Three proposed lower bounds for three attracting masses, 3, 7 and 9

In the 3D continuum (ħ = 1), three particles with masses 3, 7 and 9 have
H = p₁²/6 + p₂²/14 + p₃²/18 − 3/r₁₂ − 1/r₁₃ − 2/r₂₃.
E is the bottom of the spectrum at zero total momentum.
Test these claims.
(a) Pair 12 has at least −9.45, and particle 3, with reduced mass 90/19, is bound best when the pair is one point, so E ≥ −9.45 − (90/19)·3²/2.
(b) Replace each −g/r by its tangent in r², −3g/(2d) + gr²/(2d³), with g/d³ = 2mᵢmⱼ. All six modes then have frequency √38, so E ≥ 3√38 − 1.5·(378^(1/3) + 54^(1/3) + 504^(1/3)).
(c) E is concave in the inverse masses and couplings, so they may be replaced by their means, 37/189 and 2. Hall and Post's bound then gives E ≥ −(9/8)·2²/(37/189).

Final and intermediate bounds are rounded outwards (lower ones down, upper ones up) unless marked otherwise, with their coefficients rounded in the safe direction. Gaps come from the printed bounds.

1. A trial state. Any state's mean energy bounds E from above. Put r₁₂ = x + y, r₁₃ = x + z, r₂₃ = y + z, with volume r₁₂r₁₃r₂₃ dx dy dz. For the weight exp(−αx − βy − γz), let Π = αβγ. In units of 1/Π³, the overlap (the integral of 1) is 2(α + β + γ)(αβ + αγ + βγ) − 4Π, and the integral of 1/r₁₂ is 2α²β² + (α + β + γ)Π. By parts, ψ = e^(−F) has ⟨p²⟩ = ⟨∇²F⟩/2. Take ψ = exp(−r₁₂ − r₁₃/2 − 3r₂₃/2).
ψ² has (α, β, γ) = (3, 5, 4), Π = 60 and overlap 2·12·47 − 4·60 = 888. 1/r₁₂ gives 2·15² + 720 = 1170, 1/r₁₃ gives 2·12² + 720 = 1008 and 1/r₂₃ gives 2·20² + 720 = 1520.
Then p₁² gives 1170 + (1/2)·1008 = 1674, p₂² gives 1170 + (3/2)·1520 = 3450 and p₃² gives (1/2)·1008 + (3/2)·1520 = 2784. The kinetic energy is (1/6)·1674 + (1/14)·3450 + (1/18)·2784 = 14282/21 and the net attraction is 3·1170 + 1008 + 2·1520 = 7558.
Multiplying the exponents by λ gives ⟨H⟩ ≤ 0.76588λ² − 8.5112λ. At λ ≈ 5.556, E ≤ −8.5112²/(4·0.76588) ≤ −23.64.

2. A bound that holds. Each of these momenta is conjugate to its pair's separation, and is squared using p₁ + p₂ + p₃ = 0:
k₁₂ = 3p₁/4 − p₂/4, k₁₂² = 3p₁²/4 + p₂²/4 − 3p₃²/16
k₁₃ = 2p₁/3 − p₃/3, k₁₃² = 2p₁²/3 − 2p₂²/9 + p₃²/3
k₂₃ = p₂/3 − 2p₃/3, k₂₃² = −2p₁²/9 + p₂²/3 + 2p₃²/3
The kinetic energy is at least 0.198k₁₂² + 0.0629k₁₃² + 0.107k₂₃², term by term:
p₁²: (3/4)·0.198 + (2/3)·0.0629 − (2/9)·0.107 ≤ 1/6
p₂²: (1/4)·0.198 − (2/9)·0.0629 + (1/3)·0.107 ≤ 1/14
p₃²: −(3/16)·0.198 + (1/3)·0.0629 + (2/3)·0.107 ≤ 1/18
As ak² − g/r ≥ −g²/(4a), E ≥ −(9/0.198 + 1/0.0629 + 4/0.107)/4 ≥ −24.69.

3. The claims.
(a) comes to −30.77 (rounded down), and is sound. In Jacobi coordinates the kinetic energy has no cross term, and at fixed r₁₂ the outer part can be shared as 1 : 2 between two atoms.
(b) comes to −9.96 (rounded down), and is false: the trial state lies at least 13.68 below it. −1/r is concave in r², so its tangents lie above it, and the number is an upper bound.
(c) comes to −22.99 (rounded down), and is false: the trial state lies at least 0.65 below it. Concavity runs the other way: the symmetric system is the mean of the six relabellings of this one, so its energy is at least E.

Result: −24.69 ≤ E ≤ −23.64. Relative to the trial state's total binding, 23.64, the gaps are 4.4% (shared kinetic energy) and 30.2% (claim (a)).